Temple's bound by hand for the lowest Pᵉ level of charges −3, −2, +7 with masses 1, 1, ∞

Particles 1, 2 and 3 have charges −3, −2, +7 and masses 1, 1, ∞, and move in continuous space. With ħ = 1,
H = p₁²/2 + p₂²/2 − 21/r₁ − 14/r₂ + 6/r₁₂,
where r₁ and r₂ are measured from particle 3.
The Pᵉ sector has L = 1 and even parity. It has no s orbitals, so its continuum starts at E∞ = −55.125, the 2p energy of the pair (1, 3). Enclose its lowest level E₁ with a single exponential, relative to the binding energy B = E∞ − E₁.

Bounds are rounded outwards (lower ones down, upper ones up). Gaps and the final percentages come from the printed numbers.

The next level. Removing the positive term 6/r₁₂ lowers the first levels to −79.625 (2p2p), −66.0138… (2p3p), −61.25 (2p4p) and −59.045 (2p5p). On 2p2p, 2p3p and 2p4p, r₁₂ has the matrix D ≈ [0.43702, −0.11008, −0.044064; −0.11008, 0.93105, −0.25829; −0.044064, −0.25829, 1.6650], and by Cauchy–Schwarz 1/r₁₂ is at least the operator that is D⁻¹ on them and 0 elsewhere (Bazley's projection). Adding 6D⁻¹ to their energies gives [−65.3567, 1.8723, 0.6681; 1.8723, −59.0340, 1.1323; 0.6681, 1.1323, −57.4531], with eigenvalues −65.884, −59.358 and −56.602. 2p5p and the higher states stay put, so, rounding down, E₂ ≥ −59.36. With no level in between, (H − E₁)(H + 59.36) ≥ 0, which is Temple's E₁ ≥ ⟨H⟩ − σ²/(−59.36 − ⟨H⟩) for a state with ⟨H⟩ < −59.36 and variance σ².

An uncorrelated function. Take φ = A exp(−10.5r₁ − 2r₂), with wⱼ = xⱼ + iyⱼ, A = w₁z₂ − z₁w₂ and θᵢ the angle at particle i:
Hφ/φ = −57.125 − 10/r₂ + 6/r₁₂.
Here ⟨1/r₂⟩ = 1 and ⟨1/r₁₂⟩ ≈ 0.9681, so ⟨H⟩ ≈ −57.1250 − 10.0000 + 5.8086 = −61.3164, which rounds up to −61.316. Also ⟨1/r₁₂²⟩ ≈ 1.223, ⟨1/r₂²⟩ = 4/3 and ⟨1/(r₂r₁₂)⟩ ≈ 1.245. The covariances of 1/r₂ and 1/r₁₂ are
[0.333, 0.277; 0.277, 0.286].
Weighted by the coefficients in Hφ/φ, the diagonal gives 33.30 + 10.30 and the cross terms −33.24, so σ² ≈ 10.36. Subtracting 10.36/1.956 gives −66.62 ≤ E₁ ≤ −61.316.

A correlated function. Take φ = A exp(−10.5r₁ − 2.5r₂ + 0.2r₁₂):
Hφ/φ = −58.29 − 9/r₂ + 5.2/r₁₂ + 2.1 cos θ₁ + 0.5 cos θ₂.
Here ⟨1/r₂⟩ ≈ 1.1541, ⟨1/r₁₂⟩ ≈ 1.0986, ⟨cos θ₁⟩ ≈ 0.22831 and ⟨cos θ₂⟩ ≈ 0.95891, so ⟨H⟩ ≈ −58.290 − 10.387 + 5.713 + 0.479 + 0.479 = −62.006, which rounds up to −62.00. The covariances of 1/r₂, 1/r₁₂, cos θ₁ and cos θ₂ are
[0.448, 0.350, 0.0667, −0.0316; 0.350, 0.358, −0.00636, −0.0267; 0.0667, −0.00636, 0.191, −0.00509; −0.0316, −0.0267, −0.00509, 0.00575].
Weighted by the coefficients in Hφ/φ, the diagonal gives 36.3 + 9.7 + 0.8 + 0.001 and the cross terms −35.3, so σ² ≈ 11.5. Subtracting 11.5/2.64 gives −66.36 ≤ E₁ ≤ −62.00.

For scale, a separate calculation with 126 Hylleraas terms gives −65.08498 ≤ E₁ ≤ −65.08486, whose upper end gives B ≈ 9.96. These are several choices of exp(−αr₁ − βr₂ + γr₁₂), some tuned on a coarse grid:
choice | α, β, γ | E₁ ≤ | σ² | E₁ ≥ | gap/B
hydrogenic | 10.5, 7, 0 | −63.27 | 65.6 | −80.1 | 1.7
tuned for ⟨H⟩ at γ = 0 | 10, 5, 0 | −64.78 | 27.7 | −69.90 | 0.51
tuned for Temple at γ = 0 | 10.5, 2, 0 | −61.316 | 10.36 | −66.62 | 0.53
tuned for ⟨H⟩ | 10.5, 5.5, 0.55 | −64.98 | 8.23 | −66.45 | 0.15
tuned for Temple | 10.5, 2.5, 0.2 | −62.00 | 11.5 | −66.36 | 0.44
exact cusps | 10.5, 7, 1.5 | −64.42 | 31.43 | −70.64 | 0.62

One more term, ψ = (1 + t f) A exp(−10.5r₁ − 2.5r₂ + 0.2r₁₂), with t chosen for the lower bound:
f | t | E₁ ≤ | σ² | E₁ ≥ | gap/B
r₁r₂ cos θ₃ | 0.059 | −62.00 | 11.37 | −66.31 | 0.43
r₂ | 0.37 | −61.43 | 10.0 | −66.27 | 0.49
The table leaves out f = r₁₂, r₁₂², (r₁ − r₂)², r₁r₂, r₁, r₂² and (r₁₂ − r₂), each of which removes under 3% of the lower bound's error. For f = r₂, in Lehmann's form, E₁ ≥ −59.36 + ‖(H + 59.36)ψ‖²/⟨ψ|H + 59.36|ψ⟩ ≈ −59.36 − (18.49 + 24.04t + 8.838t²)/(2.645 + 3.658t + 1.041t²), which at t = 0.37 is at least −66.27.

Measured from −65.08486, that function's upper bound is 37% of B higher and its lower bound 12% lower, against 150% without repulsion. Bazley's small matrix itself gives E₁ ≥ −65.89, which is 8.1% lower, and so beats every Temple bound from these one- and two-term functions.